Four particles on a line with contact forces, of masses 1, 1, 2 and 1

In the 1D continuum (ħ = 1), four particles with masses 1, 1, 2 and 1 have
H = p₁²/2 + p₂²/2 + p₃²/4 + p₄²/2 − 2δ(x₁₂) − 3δ(x₁₃) + δ(x₁₄) − 3δ(x₂₃) + δ(x₂₄) − 2δ(x₃₄).
E is the bottom of the spectrum at zero total momentum, with no exchange symmetry imposed. Here xᵢⱼ = xᵢ − xⱼ.

Final and intermediate bounds are rounded outwards (lower ones down, upper ones up). Percentage gaps come from the printed bounds.

1. Pairs. If the momentum k is conjugate to a separation x, the lowest level of ak² − gδ(x) is −g²/(4a). A sum of such terms is at least the sum of their minima, and repulsions can be dropped. If each particle splits its kinetic energy equally among its attractive pairs, they get a = 1/2, 1/3, 1/3, 7/12, and E ≥ −(4/(1/2) + 2·9/(1/3) + 4/(7/12))/4 = −241/14 ≥ −17.22.

2. Local energy. The kinks of ψ = exp(−(1/6)(6|x₁₂| + 12|x₁₃| − 3|x₁₄| + 12|x₂₃| − 3|x₂₄| + 8|x₃₄|)) cancel every δ. With the particles in a given order, ψ decays along each gap at a rate that sums the coefficients across it. Let Q = Σ (change of rate at a particle)²/(its mass). With rates in units of 1/6, Hψ/ψ = −(1/72)Q. Up to symmetry the orders are
1234: rates 15, 18, 2; Q = 15² + 3² + 16²/2 + 2² = 366
1243: rates 15, 18, 32; Q = 15² + 3² + 14² + 32²/2 = 942
1324: rates 15, 23, 2; Q = 15² + 8²/2 + 21² + 2² = 702
1342: rates 15, 23, 15; Q = 15² + 8²/2 + 8² + 15² = 546
1423: rates 15, 23, 32; Q = 15² + 8² + 9² + 32²/2 = 882
3124: rates 32, 23, 2; Q = 32²/2 + 9² + 21² + 2² = 1038
By Barta's inequality the worst order, 3124, gives E ≥ −(1/72)·1038 = −173/12 ≥ −14.42.

3. The same ψ as a trial state. An order's weight is its relative multiplicity (1 unless marked) over the product of its rates:
Σ weights = 1/540 + 1/8640 + 1/690 + 1/5175 + 1/11040 + 1/1472 = 68/15525 ≤ 0.0043801,
Σ weights·Q = 366/540 + 942/8640 + 702/690 + 546/5175 + 882/11040 + 1038/1472 ≥ 2.6947,
so E ≤ −(1/72)·2.6947/0.0043801 ≤ −8.54.

Result: −14.42 ≤ E ≤ −8.54. Relative to the trial state's total binding, 8.54, the gaps are 102% (equal shares) and 68.9% (local energy). Orders equivalent to 3124 hold 15.5% of ψ², and those equivalent to 1234, with the largest weight, hold 42.3%.

The same argument bounds each pair of fragments. Their largest Q (0 for one without attraction) add up to one of these values, each shown for one split:
234 and 1: 20²/2 + 15² + 5² = 450
124 and 3: 3² + 9² + 6² = 126
123 and 4: 18² + 6² + 24²/2 = 648
34 and 12: 8²/2 + 8² + 6² + 6² = 168
24 and 13: 12² + 12²/2 = 216
So the break-up threshold is at least −(1/72)·648 = −9, which is too low for −8.54 to prove binding.

Second case. Four particles with masses 1, 1, 1 and 2 have
H = p₁²/2 + p₂²/2 + p₃²/2 + p₄²/4 + δ(x₁₂) − δ(x₁₃) − δ(x₁₄) − δ(x₂₃) − δ(x₂₄) − 2δ(x₃₄).

1. Pairs. If each particle splits its kinetic energy equally among its attractive pairs, they get a = 5/12, 1/3, 5/12, 1/3, 1/4, and E ≥ −(2/(5/12) + 2/(1/3) + 4/(1/4))/4 = −6.7.

2. Local energy. The kinks of ψ = exp(−(1/6)(−3|x₁₂| + 3|x₁₃| + 4|x₁₄| + 3|x₂₃| + 4|x₂₄| + 8|x₃₄|)) cancel every δ. With rates in units of 1/6, Hψ/ψ = −(1/72)Q. Up to symmetry the orders are
1234: rates 4, 14, 16; Q = 4² + 10² + 2² + 16²/2 = 248
1243: rates 4, 14, 14; Q = 4² + 10² + 14² = 312
1324: rates 4, 12, 16; Q = 4² + 8² + 4² + 16²/2 = 224
1342: rates 4, 12, 4; Q = 4² + 8² + 8²/2 + 4² = 128
1423: rates 4, 12, 14; Q = 4² + 8²/2 + 2² + 14² = 248
3124: rates 14, 12, 16; Q = 14² + 2² + 4² + 16²/2 = 344
By Barta's inequality the worst order, 3124, gives E ≥ −(1/72)·344 = −43/9 ≥ −4.778.

3. The same ψ as a trial state.
Σ weights = 1/896 + 1/784 + 1/768 + 1/192 + 1/672 + 1/2688 = 135/12544 ≤ 0.010763,
Σ weights·Q = 248/896 + 312/784 + 224/768 + 128/192 + 248/672 + 344/2688 = 835/392 ≥ 2.1301,
so E ≤ −(1/72)·2.1301/0.010763 ≤ −2.748.

Result: −4.778 ≤ E ≤ −2.748. Relative to the trial state's total binding, 2.748, the gaps are 144% (equal shares) and 73.9% (local energy). Orders equivalent to 3124 hold 3.5% of ψ², and those equivalent to 1342, with the largest weight, hold 48.4%.

The same argument bounds each pair of fragments. Their largest Q (0 for one without attraction) add up to one of these values, each shown for one split:
234 and 1: 11² + 1² + 12²/2 = 194
124 and 3: 1² + 7² + 8²/2 = 82
123 and 4: 6² + 6² = 72
34 and 12: 8² + 8²/2 = 96
24 and 13: 4² + 4²/2 + 3² + 3² = 42
So the break-up threshold is at least −(1/72)·194 ≥ −2.695, and the cluster is bound by at least 0.053.

Third case. Four particles with masses 1, 1, 1 and 2 have
H = p₁²/2 + p₂²/2 + p₃²/2 + p₄²/4 − 2δ(x₁₂) − 2δ(x₁₃) − 2δ(x₂₃) − δ(x₃₄).

1. Pairs. If each particle splits its kinetic energy equally among its attractive pairs, they get a = 1/2, 5/12, 5/12, 5/12, and E ≥ −(4/(1/2) + 2·4/(5/12) + 1/(5/12))/4 = −7.4.

2. Local energy. The kinks of ψ = exp(−(1/3)(3|x₁₂| + 3|x₁₃| + 3|x₂₃| + 2|x₃₄|)) cancel every δ. With rates in units of 1/3, Hψ/ψ = −(1/18)Q. Up to symmetry the orders are
1234: rates 6, 6, 2; Q = 6² + 4² + 2²/2 = 54
1243: rates 6, 6, 8; Q = 6² + 2²/2 + 8² = 102
1324: rates 6, 8, 2; Q = 6² + 2² + 6² + 2²/2 = 78
1342: rates 6, 8, 6; Q = 6² + 2² + 2²/2 + 6² = 78
1423: rates 6, 8, 8; Q = 6² + 2²/2 + 8² = 102
3124: rates 8, 8, 2; Q = 8² + 6² + 2²/2 = 102
By Barta's inequality a worst order, 1243, gives E ≥ −(1/18)·102 = −17/3 ≥ −5.667.

3. The same ψ as a trial state.
Σ weights = 1/72 + 1/288 + 1/96 + 1/288 + 1/384 + 1/128 = 1/24 ≤ 0.041667,
Σ weights·Q = 54/72 + 102/288 + 78/96 + 78/288 + 102/384 + 102/128 = 3.25,
so E ≤ −(1/18)·3.25/0.041667 ≤ −4.333.

Result: −5.667 ≤ E ≤ −4.333. Relative to the trial state's total binding, 4.333, the gaps are 70.8% (equal shares) and 30.8% (local energy). Orders equivalent to 1243 hold 8.3% of ψ², and those equivalent to 1234, with the largest weight, hold 33.3%.

The same argument bounds each pair of fragments. Their largest Q add up to one of these values, each shown for one split:
234 and 1: 3² + 2²/2 + 5² = 36
124 and 3: 3² + 3² = 18
123 and 4: 6² + 6² = 72
34 and 12: 2² + 2²/2 + 3² + 3² = 24
So the break-up threshold is at least −(1/18)·72 = −4, and the cluster is bound by at least 0.333.